Two equal rooms joined by three doors

The hard box 0 < x < 8, 0 < y < 8 has a thin hard wall at x = 4, open for 0 < y < 2, 3 < y < 4 and 6 < y < 8. Bound the lowest levels of the continuum −∇².

Bounds, including those on the lowest level's shift, are rounded outwards (lower ones down, upper ones up). Gaps and the shift come from the printed numbers.

Without the wall, the first levels are π²/32 = 0.3084 and 5π²/64 = 0.771063. With the doors shut, the first is 5π²/64 = 0.771063. At energy E, the mode sin qy with q = mπ/8 has κ = √(q² − E), and with unit value at the wall and zero at both ends, its slope drops there by D = 2κ coth 4κ.

Weinstein's method lowers the levels by relaxing ψ = 0 on the wall to the single condition ∫gψ dy = 0. Take g = 10 on (2, 2.25), 6 on (2.25, 2.75), 12 on (2.75, 3), 12 on (4, 4.25), 5 on (4.25, 5.75) and 9 on (5.75, 6), so that G = ∫g sin qy dy = [10 cos(2q) − 4 cos(9q/4) + 6 cos(11q/4) − 12 cos(3q) + 12 cos(4q) − 7 cos(17q/4) + 4 cos(23q/4) − 9 cos(6q)]/q. At E = 0.694:

m | κ | D | G | G²/D ≤
1 | 0.734702i | −7.147 | 18.544 | −48.11
2 | 0.27776i | 0.2751 | 0.022 | 0.01
3 | 0.8330 | 1.670 | −2.798 | 4.69
4 | 1.332 | 2.664 | 1.424 | 0.77
5 | 1.778 | 3.556 | −7.687 | 16.62
6 | 2.204 | 4.408 | −3.7265 | 3.16
7 | 2.6196 | 5.239 | 2.680 | 1.38
8 | 3.029 | 6.058 | 5.032 | 4.18
9 | 3.4347 | 6.869 | 5.229 | 3.99
10 | 3.8376 | 7.675 | −4.524 | 2.67

The later terms add at most 9.97, for a total of at most −0.67. A negative total means that the constraint removes the one level below E, so λ₁ ≥ 0.694. From above, let ψ solve −∇²ψ = Eψ in each room. Across the doors it is piecewise linear, with 0 at the ends and 4 at 1, 5 at 1.5, 6 at 3.5, 5 at 6.5 and 4 at 7. Its transform is F = [2 sin(q) + 12 sin(3q/2) − 10 sin(2q) − 12 sin(3q) + 24 sin(7q/2) − 12 sin(4q) − 10 sin(6q) + 12 sin(13q/2) + 2 sin(7q)]/q². At E = 0.716:

m | κ | D | F | F²D ≤
1 | 0.749525i | −10.375 | 7.6166 | −601.8
2 | 0.3149i | 0.2026 | 1.133 | 0.3
3 | 0.8197 | 1.644 | 7.010 | 80.8
4 | 1.3234 | 2.647 | −2.014 | 10.8
5 | 1.772 | 3.544 | 7.378 | 193.0
6 | 2.199 | 4.398 | 2.466 | 26.8
7 | 2.6154 | 5.231 | −1.065 | 6.0
8 | 3.0255 | 6.051 | −2.432 | 35.8
9 | 3.4315 | 6.863 | −3.300 | 74.8
10 | 3.8347 | 7.669 | 1.988 | 30.4

The later terms add at most 133.1, for a total of at most −10. This has the sign of ∫|∇ψ|² − Eψ², so λ₁ ≤ 0.716. With several functions of each kind the sums become matrices, whose negative eigenvalues count the levels. The first row below starts afresh, with a constant g on each piece of wall and a single hat function in each door, and later rows subdivide these, most finely near the wall's tips. Levels that the first row already fixes to within 0.05% are left out.

functions g, ψ | λ₁ | λ₃ | λ₅ | λ₁'s gap/shift | time
2, 3 | 0.685 to 0.724 | 1.03 to 1.14 | 1.56 to 1.82 | 56% | 0.1 s
10, 9 | 0.695 to 0.708 | 1.092 to 1.108 | 1.739 to 1.766 | 19% | 0.2 s
18, 19 | 0.6993 to 0.7024 | 1.097 to 1.102 | 1.748 to 1.755 | 4.4% | 0.3 s
38, 43 | 0.70062 to 0.70088 | 1.098 to 1.100 | 1.750 to 1.752 | 0.37% | 0.6 s

The shift of λ₁ from the shut room is 0.07018 to 0.07045, and the table divides by the first. This shift is also the splitting from the lowest odd state, since that ignores the doors.